Critical couplings of the well (1 + 5r)/(1 + r)⁶, from Birman–Schwinger traces

In the continuum in three dimensions, H = −∇² − g v(r) (ħ = 1, mass ½), with v(r) = (1 + 5r)/(1 + r)⁶. Bound states with ℓ = 0 appear at couplings g₁ < g₂ < …. Bound the first two from the sums Tₙ = Σⱼ gⱼ⁻ⁿ, then repeat for v multiplied by 1/(1 + r)² and for v multiplied by r/(1 + r).

Bounds are rounded outwards (lower ones down, upper ones up). Percentages come from the printed numbers.

At zero energy the reduced radial function obeys f″ = −g v f. Starting from f(∞) = 1, it is regular when the Jost function D(g), its value at r = 0, vanishes. With y = 1 + r and f = Σ(−g)ⁿfₙ, f₀ = 1, the step from v fₙ to fₙ₊₁ turns y^(−p) into y^(2−p)/((p − 1)(p − 2)). With D = Σ(−g)ⁿdₙ:

v f₀ = 5/y⁵ − 4/y⁶
f₁ = 5/(12y³) − 1/(5y⁴)
d₁ = 5/12 − 1/5 = 13/60 ≈ 0.2166667
v f₁ = 25/(12y⁸) − 8/(3y⁹) + 4/(5y¹⁰)
f₂ = 25/(504y⁶) − 1/(21y⁷) + 1/(90y⁸)
d₂ = 25/504 − 1/21 + 1/90 = 11/840 ≈ 0.01309524
v f₂ = 125/(504y¹¹) − 55/(126y¹²) + 31/(126y¹³) − 2/(45y¹⁴)
f₃ = 25/(9072y⁹) − 1/(252y¹⁰) + 31/(16632y¹¹) − 1/(3510y¹²)
d₃ = 25/9072 − 1/252 + 31/16632 − 1/3510 = 2377/6486480 ≈ 0.0003664545
v f₃ = 125/(9072y¹⁴) − 5/(162y¹⁵) + 419/(16632y¹⁶) − 80/(9009y¹⁷) + 2/(1755y¹⁸)
f₄ = 125/(1415232y¹²) − 5/(29484y¹³) + 419/(3492720y¹⁴) − 1/(27027y¹⁵) + 1/(238680y¹⁶)
d₄ = 125/1415232 − 5/29484 + 419/3492720 − 1/27027 + 1/238680 = 54601/9262693440 ≈ 5.894722×10⁻⁶
d₅ ≈ 6.151064×10⁻⁸, d₆ ≈ 4.498729×10⁻¹⁰

Decimals are shown rounded, and later steps use unrounded values. D is the determinant Π(1 − g/gⱼ) of a positive kernel, so T₁ = d₁, T₂ = d₁T₁ − 2d₂, and so on by Newton's identities:

T₂ = 169/3600 − 11/420 = 523/25200 ≈ 0.02075397
T₃ = 6799/1512000 − 143/50400 + 2377/2162160 = 198829/72072000 ≈ 0.002758755
T₄ = 198829/332640000 − 5753/21168000 + 2377/29937600 − 54601/2315673360 ≈ 0.0003817717
T₅ ≈ 0.00005322640, T₆ ≈ 7.432243×10⁻⁶

Positivity means Tₙ^(−1/n) < g₁ < Tₙ₋₁/Tₙ. By Bonferroni's inequalities, the first zero of D cut off at order n is a lower bound for odd n and an upper one for even n. A validated node count gives 7.1585005 < g₁ < 7.1585006, and brackets give each printed bound's relative error, from the middle of that interval.

n | Tₙ^(−1/n) | Tₙ₋₁/Tₙ | zero at order n
1 | 4.61 (36%) | none | 4.61 (36%)
2 | 6.94 (3.1%) | 10.44 (46%) | none
3 | 7.130 (0.40%) | 7.53 (5.2%) | 6.99 (2.4%)
4 | 7.1540 (0.063%) | 7.227 (0.96%) | 7.173 (0.20%)
5 | 7.15771 (0.011%) | 7.173 (0.20%) | 7.15775 (0.010%)
6 | 7.15835 (0.0021%) | 7.1616 (0.043%) | 7.158530 (0.00041%)

Four traces also define a 2×2 Ritz problem, (T₁ − gT₂)(T₃ − gT₄) = (T₂ − gT₃)², or g² − 81.46611g + 534.3274 = 0. Its roots G₁ ≈ 7.1942 and G₂ ≈ 74.272 give g₁ ≤ 7.195, 1.9 times closer than T₃/T₄, and g₂ ≤ 74.3. Taking G₂⁻⁴ ≈ 3.29×10⁻⁸ out of T₄ raises that trace's bound from 7.15400 to g₁ ≥ 7.15415, which removes 3.3% of its error. Taking G₁⁻² ≈ 0.019321 out of T₂ gives g₂ ≥ 26.4, which is 18% below the node count's g₂ ≈ 32.254.

For v multiplied by 1/(1 + r)²:
v f₀ = 5/y⁷ − 4/y⁸
f₁ = 1/(6y⁵) − 2/(21y⁶)
d₁ = 1/6 − 2/21 = 1/14 ≈ 0.07142857
v f₁ = 5/(6y¹²) − 8/(7y¹³) + 8/(21y¹⁴)
f₂ = 1/(132y¹⁰) − 2/(231y¹¹) + 2/(819y¹²)
d₂ = 1/132 − 2/231 + 2/819 = 7/5148 ≈ 0.001359751
v f₂ = 5/(132y¹⁷) − 17/(231y¹⁸) + 422/(9009y¹⁹) − 8/(819y²⁰)
f₃ = 1/(6336y¹⁵) − 1/(3696y¹⁶) + 211/(1378377y¹⁷) − 4/(140049y¹⁸)
d₃ = 1/6336 − 1/3696 + 211/1378377 − 4/140049 = 6583/558702144 ≈ 0.00001178266
d₄ ≈ 5.816716×10⁻⁸
T₂ = 1/196 − 7/2574 = 601/252252 ≈ 0.002382538
T₃ = 601/3531528 − 1/10296 + 6583/186234048 = 989239/9125468352 ≈ 0.0001084042
T₄ ≈ 7.743156×10⁻⁶ − 3.239659×10⁻⁶ + 8.416189×10⁻⁷ − 2.326686×10⁻⁷ ≈ 5.112447×10⁻⁶
Then g² − 249.1021g + 4815.927 = 0, so 21.0305 ≤ g₁ ≤ 21.125 and, from T₂, 84 ≤ g₂ ≤ 228.

For v multiplied by r/(1 + r):
v f₀ = 5/y⁵ − 9/y⁶ + 4/y⁷
f₁ = 5/(12y³) − 9/(20y⁴) + 2/(15y⁵)
d₁ = 5/12 − 9/20 + 2/15 = 1/10 = 0.1
v f₁ = 25/(12y⁸) − 6/y⁹ + 383/(60y¹⁰) − 3/y¹¹ + 8/(15y¹²)
f₂ = 25/(504y⁶) − 3/(28y⁷) + 383/(4320y⁸) − 1/(30y⁹) + 4/(825y¹⁰)
d₂ = 25/504 − 3/28 + 383/4320 − 1/30 + 4/825 = 4379/1663200 ≈ 0.002632876
v f₂ = 125/(504y¹¹) − 55/(56y¹²) + 9713/(6048y¹³) − 4681/(3360y¹⁴) + 1613/(2376y¹⁵) − 146/(825y¹⁶) + 16/(825y¹⁷)
f₃ = 25/(9072y⁹) − 1/(112y¹⁰) + 883/(72576y¹¹) − 4681/(524160y¹²) + 1613/(432432y¹³) − 73/(86625y¹⁴) + 1/(12375y¹⁵)
d₃ = 2263/72072000 ≈ 0.00003139916
d₄ ≈ 2.127557×10⁻⁷
T₂ = 1/100 − 4379/831600 = 3937/831600 ≈ 0.004734247
T₃ = 3937/8316000 − 4379/16632000 + 2263/24024000 = 997/3276000 ≈ 0.0003043346
T₄ ≈ 0.00003043346 − 0.00001246469 + 3.139916×10⁻⁶ − 8.510228×10⁻⁷ ≈ 0.00002025766
Then g² − 178.0597g + 2441.322 = 0, so 14.9059 ≤ g₁ ≤ 14.970 and, from T₂, 60.6 ≤ g₂ ≤ 163.1.

In these two cases node counts give g₁ ≈ 21.0402 and 14.9124, and g₂ ≈ 101.53 and 73.128, so g₂/g₁ goes from 4.51 to 4.83 and 4.90. Bargmann's 1/T₁ now falls short of g₁ by 33% and 33%, and T₂^(−1/2) by 2.6% and 2.5%.